A donor off centre in a square quantum well in a magnetic field

An electron between hard walls at z = 0 and 0.5 has H = ½(p + A)² − 1/r, with r measured from z = 0.1875 on the axis, and A = 0.25(−y, x), in effective atomic units. In the continuum, enclose E, the lowest level with L_z = 0, measured from 2π² + 0.25.

Bounds are rounded outwards (lower ones down, upper ones up), with the costs Δ rounded down, and θ and the lowest K up. Percentages come from the printed bounds, and the one after “at most” is rounded up.

With ρ the distance in the plane, 1/r ≤ 1/ρ, and dropping the diamagnetic term gives the two-dimensional level n = 1/2, E ≥ −2 − 0.25, the last term being B(L_z − 1)/2.

Subband n is sin(nπz/0.5). The next six subbands, 2, 3, 4, 5, 6 and 7, cost 3, 8, 15, 24, 35 and 48 times 2π² more than the lowest, or at least Δ = 59.2, 157, 296, 473, 690 and 947. Hydrogen's ground state and the diamagnetic inequality give ⟨1/r⟩ ≤ √(2⟨K⟩) for the whole kinetic energy K. The ratio of that bound to K's excess over the threshold falls as K grows. So in the higher subbands it is greatest at their lowest K, about 79.3, where it's √158.6/59.2 ≤ θ = 0.22. So 0.78Δ is left after the attraction. Let V(ρ) be the elements of 1/r from the lowest subband, with V₁ the diagonal one. Keeping that subband alone, the planar well of depth V₁ bounds E from above. Completing a square with each higher subband's remaining cost gives the deeper well W = V₁ + ΣV²/(0.78Δ), which bounds it from below. The table shows three of the V. Its W sums five, unrounded, and charges the rest of the variance to the sixth Δ.
ρ | 1/ρ | V₁ | V to 2 | V to 3 | V to 4 | variance of 1/r | W | 0.85/ρ + 0.32 + 0.03125ρ²
0.02 | 50.0 | 17.4 | 7.5 | −4.6 | −7.1 | 170 | 19.1 | 42.8
0.03 | 33.3 | 14.8 | 5.6 | −3.5 | −4.8 | 78 | 15.7 | 28.7
0.05 | 20.0 | 11.5 | 3.5 | −2.3 | −2.4 | 25 | 11.9 | 17.3
0.09 | 11.1 | 8.15 | 1.7 | −1.2 | −0.80 | 5.0 | 8.23 | 9.76
0.1 | 10.0 | 7.60 | 1.5 | −1.0 | −0.62 | 3.6 | 7.65 | 8.82
0.2 | 5.00 | 4.49 | 0.40 | −0.31 | −0.069 | 0.26 | 4.49 | 4.57
0.4 | 2.50 | 2.42 | 0.073 | −0.060 | −8.0e-4 | 0.0090 | 2.42 | 2.45
0.6 | 1.67 | 1.64 | 0.024 | −0.020 | 8.5e-4 | 9.7e-4 | 1.64 | 1.75
1 | 1.00 | 0.994 | 0.0054 | −0.0046 | 3.4e-4 | 5.1e-5 | 0.994 | 1.20
2 | 0.500 | 0.499 | 7.0e-4 | −5.9e-4 | 5.3e-5 | 8.5e-7 | 0.499 | 0.870
The last column is proved to exceed W, so E ≥ −0.25 − 0.32 − 0.85²/(2·0.5²) ≥ −2.02. The mean squared separation along z is 0.25·(19/192 − 0.5/π²) ≈ 0.01207, so far out V₁ ≈ 1/ρ − 0.00604/ρ³.

Fine staircases put V₁'s level between −1.5975 and −1.5928, so E ≤ −1.5928. All the V² add up to the variance of 1/r in the lowest subband, so W's sum can stop after a few terms, with the remainder charged to the next Δ:
terms | next Δ | lower | gap/binding | seconds
0 | 59.2 | −1.6313 | 2.4% | 0.4
1 | 157 | −1.6169 | 1.5% | 0.4
2 | 296 | −1.6137 | 1.3% | 0.4
3 | 473 | −1.6129 | 1.3% | 0.4
5 | 947 | −1.6123 | 1.2% | 0.4
So one subband misses at most 1.3% of the binding energy, which is taken at the upper bound. The staircases' own error is 24% of the last gap.

The one-subband state has ⟨ρ⟩ ≈ 0.652 and ⟨V₁⟩ ≈ 2.41, and ⟨V²⟩/Δ is 0.49/59.2 ≈ 0.0083 for 2, 0.21/157 ≈ 0.0013 for 3, 0.32/296 ≈ 0.0011 for 4, 0.020/473 ≈ 4.2e-5 for 5 and 0.076/690 ≈ 1.1e-4 for 6 (uncertified).

Moving the donor (at the centre only odd n couple):
its z | θ | lower | upper | gap/binding
0.25 | 0.13 | −1.6687 | −1.6563 | 0.75%
0.1875 | 0.22 | −1.6123 | −1.5928 | 1.2%
0.125 | 0.22 | −1.4635 | −1.4435 | 1.4%
0.0625 | 0.22 | −1.2939 | −1.2834 | 0.82%
0 | 0.22 | −1.15846 | −1.15358 | 0.42%
−0.125 | 0.22 | −0.97853 | −0.97622 | 0.24%